9 repelling beads joined by 13 springs

Classical beads a to i move in three dimensions. Each of the springs ab, af, ag, bc, bi, cd, ch, de, dh, ef, ei, fg, gh has the energy r²/2, and each of the 36 pairs of beads adds 1/r, r being their distance. Springs can cross. Enclose the lowest energy E₀.

Bounds are rounded outwards (lower ones down, upper ones up), the best c down, and energies in other dimensions up. Gaps come from the printed bounds.

For any w > 0, 1/r ≥ m(w) − wr²/2 with m = (3/2)w^(1/3), and equality at w = 1/r³. Giving each pair a weight w leaves Σ m(w) plus a quadratic form in the positions, with the matrix Ω = L − L(w), where L is the springs' graph Laplacian and L(w) that of the weights. So Ω ⪰ 0 proves E₀ ≥ Σ m(w).

Equal weights. The degrees are 3, 3, 3, 3, 3, 3, 3, 3, 2, and det(λ − L) = λ(λ − 2)(λ − 3)(λ − 4)(λ − 5)(λ² − 6λ + 6)². Its lowest nonzero root, 1.2679, must cover the eigenvalue 9w of L(w), so w = 0.1408 (rounded down) and E₀ ≥ 28.09.

Paths. There are 13, 19, 4 pairs at graph distances D = 1, 2, 3. Try w = c/D³. By Cauchy–Schwarz a pair's r² is at most D times the sum of r² along a shortest path, so it loads each spring there by c/D², shared equally among such paths. The loads, divided by c, are
ab bc de ef: 1 + 4/4 + (7/6)/9 = 2.1296
gh: 1 + 4/4 + (2/3)/9 = 2.0741
bi ei: 1 + 3/4 + 1/9 = 1.8611
ag ch dh fg: 1 + 2/4 + (5/6)/9 = 1.5926
af cd: 1 + 2/4 + (2/3)/9 = 1.5741
Loads up to 1 keep Ω ⪰ 0, so c ≈ 0.4696. The unrounded c gives m ≈ 1.1659, 0.5829, 0.3886 and E₀ ≥ 27.78. Testing Ω directly allows c = 0.6102, for 30.32.

Free weights. E is convex in the Gram matrix of the beads, so its minimum in 8 dimensions is easy to find, and its unrounded distances give the best w, here rounded down.
pairs | D | r | w | m
ab bc de ef | 1 | 1.396 | 0.367 | 1.07394
af cd | 1 | 1.142 | 0.671 | 1.31320
ag ch dh fg | 1 | 1.170 | 0.624 | 1.28180
bi ei | 1 | 1.281 | 0.475 | 1.17037
gh | 1 | 1.377 | 0.383 | 1.08933
ac df | 2 | 2.124 | 0.104 | 0.70540
ae bd bf ce | 2 | 1.995 | 0.125 | 0.75000
ah cg dg fh | 2 | 2.072 | 0.112 | 0.72304
ai ci di fi | 2 | 2.142 | 0.101 | 0.69855
be | 2 | 1.779 | 0.177 | 0.84220
bg bh eg eh | 2 | 2.122 | 0.104 | 0.70540
ad cf | 3 | 2.411 | 0.0713 | 0.62200
gi hi | 3 | 2.807 | 0.0452 | 0.53432
Ω has the diagonal 0.825, 1.156, 0.825, 0.825, 1.156, 0.825, 0.892, 0.892, 0.556, and exact elimination finds only the positive pivots 0.825, 0.670, 0.355, 0.669, 0.277, 0.05, 0.01, 0.003. So E₀ ≥ 31.553. Weights of 14 digits (<0.01 s) give 31.585775, and with the best of 150 descents in 3D,
31.585775 ≤ E₀ ≤ 31.585776.

Relative to the upper bound, the gap is 11% with equal weights, 12% with paths, 4.0% with the best c and under 0.0001% with free weights. The relaxed optimum spans 3 dimensions (numerically), with Σx² = 6.11, 5.46, 2.89 along its principal axes. The best energies found in 1D (42.8424) and in 2D (33.0009) obey the same bound.